Ising model on the maple-leaf lattice, with J₁, J₁′, J₁″, J₂, J₂′ and h

The infinite maple-leaf lattice consists of the integer points (x, y) with x + 3y not divisible by 7, with metric R² = x² + xy + y². Each site has a spin σ = ±1, and H = Σ J σᵢσⱼ − Σ h σᵢ, counting each pair once, with couplings labelled by symmetry class.

class | R² | example | pairs per site
1 | 1 | (1,0) to (2,0) | 1
1′ | 1 | (1,0) to (0,1) | 1
1″ | 1 | (0,1) to (1,1) | 1/2
2 | 3 | (−1,0) to (0,1) | 1
2′ | 3 | (2,0) to (0,1) | 1

Bound the ground-state energy per site, E₀, for (J₁, J₁′, J₁″, J₂, J₂′, h) = (3, 1, −3, −1, −1, 3), (6, −1, 6, 2, 1, 22), (6, 1, 2, 2, 2, 4), (8, 8, 3, 7, −1, 40), (3, 1, 1, 1, −1, 6) and (3, 1, 3, 1, −1, 5).

With spatial averages M = ⟨σ⟩ and C = ⟨σᵢσⱼ⟩, the energy per site is E = J₁C₁ + J₁′C₁′ + (1/2)J₁″C₁″ + J₂C₂ + J₂′C₂′ − hM. An inequality that holds in every state of a small cluster can be averaged over all the cluster's symmetry images. That makes it a linear constraint on these moments in any configuration, periodic or not. Below, a, b, c, … are the values on a cluster's sites, in order, and brackets give the classes of their pairs. Each step adds a constraint that the last optimum violates, and minimizes E again. The steps were picked from a wider search, with the final certificate known.

For (3, 1, −3, −1, −1, 3), E = −3M + 3C₁ + C₁′ − (3/2)C₁″ − C₂ − C₂′. Term by term, E ≥ −21/2 at the moments (M, C₁, C₁′, C₁″, C₂, C₂′) = (1, −1, −1, 1, 1, 1).
On the pair a (1,0), b (2,0) [in class 1], L₁ = ⟨(1−a)(1−b)⟩ = 1 − 2M + C₁ ≥ 0. It was −2 at the last optimum; now linear programming gives E ≥ −15/2 at (0, −1, −1, 1, 1, 1).
On the triangle a (2,0), b (0,1), c (1,1) [ac in class 1; bc in 1″; ab in 2′], ⟨(a−b+c)²⟩ = 3 + 2C₁ − 2C₁″ − 2C₂′ ≥ 1, as the sum is odd, so L₂ = 1 + C₁ − C₁″ − C₂′ ≥ 0. It was −2; now E ≥ −11/2 at (0, −1, −1, 1, 1, −1).
On (1,0), (2,0), (0,1) [ab in 1; ac in 1′; bc in 2′], (a+b+c)² ≥ 1 gives L₃ = 1 + C₁ + C₁′ + C₂′ ≥ 0. It was −2; now E ≥ −5 at (1/2, 0, −1, 1, 1, 0).
On (1,0), (0,1) [in class 1′], L₄ = ⟨(1−a)(1−b)⟩ = 1 − 2M + C₁′ ≥ 0. It was −1; now E ≥ −9/2 at (1/3, −1/3, −1/3, 1, 1, −1/3).
The certificate is E + 9/2 = L₁ + (3/2)L₂ + (1/2)L₃ + (1/2)L₄ + (1 − C₂), in which no term is negative. From above, a search of periodic cells suggests σ = −1 only where x − 4y ≡ 1, 3, 4, 6, 12, 16 mod 21 (18-site cell). Per cell 12 of 18, 12 of 18, 0 of 9, 0 of 18 and 12 of 18 pairs are antiparallel, which matches the optimum, so E₀ = −9/2.
Relative to the ordering energy (a uniformly random configuration’s energy minus this one’s), 9/2, the gap went 133%, 67%, 22%, 11%, 0, and dropping one constraint reopens it to 44% (L₁), 67% (L₂), 22% (L₃) or 11% (L₄). For general couplings the multipliers are (J₁ − 2J₁′ + J₂′ + h)/3 on L₁, (2J₁ + 2J₁′ − 4J₂′ − h)/6 on L₂, (2J₁ + 2J₁′ + 2J₂′ − h)/6 on L₃, (4J₁′ + h − 2J₁ − 2J₂′)/6 on L₄, (4J₂′ + h − 2J₁ − 2J₁′ − 3J₁″)/6 on (1 − C₁″) and −J₂ on (1 − C₂). Varying h alone, the proof holds for 3 ≤ h ≤ 6. Above 6 the structure is beaten by σ = +1 everywhere, with moments (1, 1, 1, 1, 1, 1).

For (6, −1, 6, 2, 1, 22), E = −22M + 6C₁ − C₁′ + 3C₁″ + 2C₂ + C₂′. With L₁ to L₄, E ≥ −23 at (1, 1, 1, −1, −1, −1).
On (0,1), (1,1) [in class 1″], L₅ = ⟨(1−a)(1−b)⟩ = 1 − 2M + C₁″ ≥ 0. It was −2; now E ≥ −17 at (1, 1, 1, 1, −1, −1).
On (−1,0), (0,1) [in class 2], L₆ = ⟨(1−a)(1−b)⟩ = 1 − 2M + C₂ ≥ 0. It was −2; now E ≥ −13 at (1, 1, 1, 1, 1, −1).
On (2,0), (0,1) [in class 2′], L₇ = ⟨(1−a)(1−b)⟩ = 1 − 2M + C₂′ ≥ 0. It was −2, but (0, −1, 1, −1, −1, −1) still reaches −13.
On (1,0), (−1,1), (0,1) [ac, bc in 1′; ab in 2], (a+b−c)² ≥ 1 gives L₈ = 1 − 2C₁′ + C₂ ≥ 0. It was −2; now E ≥ −59/5 at (1/5, −3/5, 1/5, −3/5, −3/5, −3/5).
On the sites of L₂, (a+b+c)² ≥ 1 gives L₉ = 1 + C₁ + C₁″ + C₂′ ≥ 0. It was −4/5; now E ≥ −35/3 at (1/3, −1/3, 1/3, −1/3, −1/3, −1/3).
On the rhombus a (1,0), b (2,0), c (0,1), d (1,1) [ab, ad, bd in 1; ac in 1′; cd in 1″; bc in 2′], ⟨(a+b+c+d−1)²⟩ = 5 − 8M + 6C₁ + 2C₁′ + 2C₁″ + 2C₂′ ≥ 1, so L₁₀ = 2 − 4M + 3C₁ + C₁′ + C₁″ + C₂′ ≥ 0. It was −2/3; now E ≥ −81/7 at (3/7, −1/7, 3/7, −1/7, −1/7, −1/7).
The certificate is E + 81/7 = (39/7)L₁ + (20/7)L₅ + (10/7)L₆ + (6/7)L₇ + (4/7)L₈ + (1/7)L₁₀. Take σ = −1 only where 3x − 5y ≡ 1, 2, 10, 11, 19, 20, 25, 26, 29, 41, 44, 45 mod 49 (42-site cell). Per cell 24 of 42, 12 of 42, 12 of 21, 24 of 42 and 24 of 42 pairs are antiparallel, which matches the optimum, so E₀ = −81/7.
Relative to the ordering energy, 81/7, the gap went 99%, 47%, 12%, 12%, 2.0%, 0.82%, 0, and dropping one constraint reopens it to 30% (L₁), 47% (L₅), 12% (L₆), 12% (L₇), 6.6% (L₈) or 0.82% (L₁₀). As M = 3/7 − (3/7)L₁ − (1/7)L₅ − (1/14)L₆ − (1/7)L₇ + (1/14)L₈ + (1/7)L₁₀, any configuration within ε of E₀ has 3/7 − (1/6)ε ≤ M ≤ 3/7 + ε.

For (6, 1, 2, 2, 2, 4), E = −4M + 6C₁ + C₁′ + C₁″ + 2C₂ + 2C₂′. With L₁ to L₁₀, E ≥ −7 at (−1/4, −1, 0, 0, −1, 0).
On (1,0), (2,0), (1,1) [all pairs in class 1], (a+b+c)² ≥ 1 gives L₁₁ = 1 + 3C₁ ≥ 0. It was −2; now E ≥ −16/3 at (1/9, −1/3, 1/9, 1/9, −7/9, −7/9).
On (1,−1), (−1,0), (0,1) [all pairs in class 2], (a+b+c)² ≥ 1 gives L₁₂ = 1 + 3C₂ ≥ 0. It was −4/3; now E ≥ −40/9 at (1/9, −1/3, 1/9, 1/9, −1/3, −7/9).
The certificate is E + 40/9 = (1/3)L₃ + (2/3)L₇ + (1/3)L₉ + (2/3)L₁₀ + (10/9)L₁₁ + (2/3)L₁₂. Take σ = −1 only where 2x − y ≡ 1, 3, 6, 9, 12, 15, 18, 20 mod 21 (18-site cell). Per cell 12 of 18, 8 of 18, 4 of 9, 12 of 18 and 16 of 18 pairs are antiparallel, which matches the optimum, so E₀ = −40/9.
Relative to the ordering energy, 40/9, the gap went 58%, 20%, 0, and dropping one constraint reopens it to 5.0% (L₃), 5.0% (L₇), 5.0% (L₉), 20% (L₁₀), 35% (L₁₁) or 20% (L₁₂). The simpler choice of σ = −1 only where 2x − y ≡ 1, 3, 6, 9, 12 mod 14 (12-site cell) has moments (1/6, −1/3, 1/3, 0, −1/3, −2/3), so the certificate's nonzero term is L₃ = 1/3, and it lies (1/3)·(1/3) = 1/9 above the lower bound.

For (8, 8, 3, 7, −1, 40), E = −40M + 8C₁ + 8C₁′ + (3/2)C₁″ + 7C₂ − C₂′. With L₁ to L₁₂, E ≥ −45/2 at (1/3, −1/3, −1/3, −1/3, −1/3, 1).
On a (1,0), b (0,1), c (1,1), d (2,1), e (0,2), add these lines, whose means follow the arrows:
  −(a + b + c + e) → −4M
  ac + be → 2C₁
  ab + ce → 2C₁′
  bc → C₁″
  de → C₂
  −ad → −C₂′
Over 2⁵ states the least sum is −3, so L₁₃ = 3 − 4M + 2C₁ + 2C₁′ + C₁″ + C₂ − C₂′ ≥ 0. It was −4/3; now E ≥ −295/14 at (3/7, −1/7, −1/7, −1/7, −1/7, 3/7).
The certificate is E + 295/14 = (79/14)L₁ + (81/14)L₄ + (5/14)L₅ + (83/14)L₆ + (1/14)L₁₀ + (15/14)L₁₃. Take σ = −1 only at (2,−2), (4,−2), (−2,−1), (0,−1), (2,0), (−2,1), (0,1), (3,1), (−1,3), (2,3), (4,3), (0,4), with periods (7,0), (0,7) (42-site cell). Per cell 24 of 42, 24 of 42, 12 of 21, 24 of 42 and 12 of 42 pairs are antiparallel, which matches the optimum, so E₀ = −295/14.
Relative to the ordering energy, 295/14, the gap went 6.8%, 0, and dropping one constraint reopens it to 9.5% (L₁), 54% (L₄), 2.0% (L₅), 15% (L₆), 0.45% (L₁₀) or 6.8% (L₁₃). As C₁″ = −1/7 − (5/7)L₁ − (3/7)L₄ + (5/7)L₅ − (1/7)L₆ + (1/7)L₁₀ + (1/7)L₁₃, any configuration within ε of E₀ has −1/7 − (10/79)ε ≤ C₁″ ≤ −1/7 + 2ε.

For (3, 1, 1, 1, −1, 6), E = −6M + 3C₁ + C₁′ + (1/2)C₁″ + C₂ − C₂′. With L₁ to L₁₃, E ≥ −25/6 at (1/3, −1/3, 1/3, −1/3, −1/3, 1).
On the sites of L₃, (a+b−c)² ≥ 1 gives L₁₄ = 1 + C₁ − C₁′ − C₂′ ≥ 0. It was −2/3; now E ≥ −4 at (1/2, 0, 0, 0, 0, 1).
The certificate is E + 4 = (11/8)L₁ + (1/8)L₂ + (3/8)L₆ + (5/8)L₁₃ + (1/4)L₁₄. Take σ = −1 only at (0,−1), (2,0), (0,1), (3,1), (5,1), (0,4), with periods (6,−2), (2,4) (24-site cell). Per cell 12 of 24, 12 of 24, 6 of 12, 12 of 24 and 0 of 24 pairs are antiparallel, which matches the optimum, so E₀ = −4.
Relative to the ordering energy, 4, the gap went 4.2%, 0, and dropping one constraint reopens it to 11% (L₁), 4.2% (L₂), 4.2% (L₆), 21% (L₁₃) or 4.2% (L₁₄). For general couplings the multipliers are (5h − 2J₁ − 2J₁′ − J₁″ − 10J₂)/8 on L₁, (2J₁ + 2J₁′ − 3J₁″ + 2J₂ − h)/8 on L₂, (6J₂ + h − 2J₁ − 2J₁′ − J₁″)/8 on L₆, (2J₁ + 2J₁′ + J₁″ + 2J₂ − h)/8 on L₁₃, (2J₁ − 2J₁′ + J₁″ + 2J₂ − h)/4 on L₁₄ and (h − 2J₁ − 2J₂ − 2J₂′)/2 on (1 − C₂′). Varying h alone, the proof holds for 6 ≤ h ≤ 7.

For (3, 1, 3, 1, −1, 5), E = −5M + 3C₁ + C₁′ + (3/2)C₁″ + C₂ − C₂′. With L₁ to L₁₄, E ≥ −71/18 at (1/3, −1/3, 1/9, −1/3, −1/3, 5/9).
The certificate is E + 71/18 = (1/3)L₁ + (5/6)L₅ + (1/3)L₁₁ + (1/9)L₁₂ + (2/3)L₁₃ + (1/3)L₁₄. Take σ = −1 only at (1,−7), (3,−4), (1,−3), (4,−3), (1,−2), (−1,−1), (2,−1), (−3,0), (2,0), (4,0), (6,0), (8,0), (−1,1), (0,1), (3,1), (−3,2), (5,2), (−1,3), (2,3), (3,3), (−2,4), (0,4), (0,5), (1,6), (1,7), (0,9), with periods (6,5), (−5,11) (78-site cell). Per cell 52 of 78, 36 of 78, 26 of 39, 48 of 78 and 16 of 78 pairs are antiparallel, and the moments are (1/3, −1/3, 1/13, −1/3, −3/13, 23/39), so −71/18 ≤ E₀ ≤ −305/78. The gap, (1/9)·(4/13) = 4/117, comes from L₁₂ = 4/13. The search did not close it.
Relative to the ordering energy, 305/78, the gap is 0.87%, and dropping one constraint widens it to 11% (L₅), 24% (L₁₃) or 6.6% (L₁₄). Dropping just L₁, L₁₁ or L₁₂ costs nothing. The simpler choice of σ = −1 only at (1,−3), (3,−2), (0,−1), (1,−1), (−2,0), (2,0), (6,0), (−5,1), (−1,1), (0,1), (3,1), (−4,2), (3,2), (5,2), (7,2), (−1,3), (1,3), (0,5), with periods (9,−3), (3,6) (54-site cell) has moments (1/3, −1/3, 1/27, −1/3, −1/9, 17/27), so the certificate's nonzero term is L₁₂ = 2/3, and it lies (1/9)·(2/3) = 2/27 above the lower bound.

The searches whose results were kept took 0.4 s.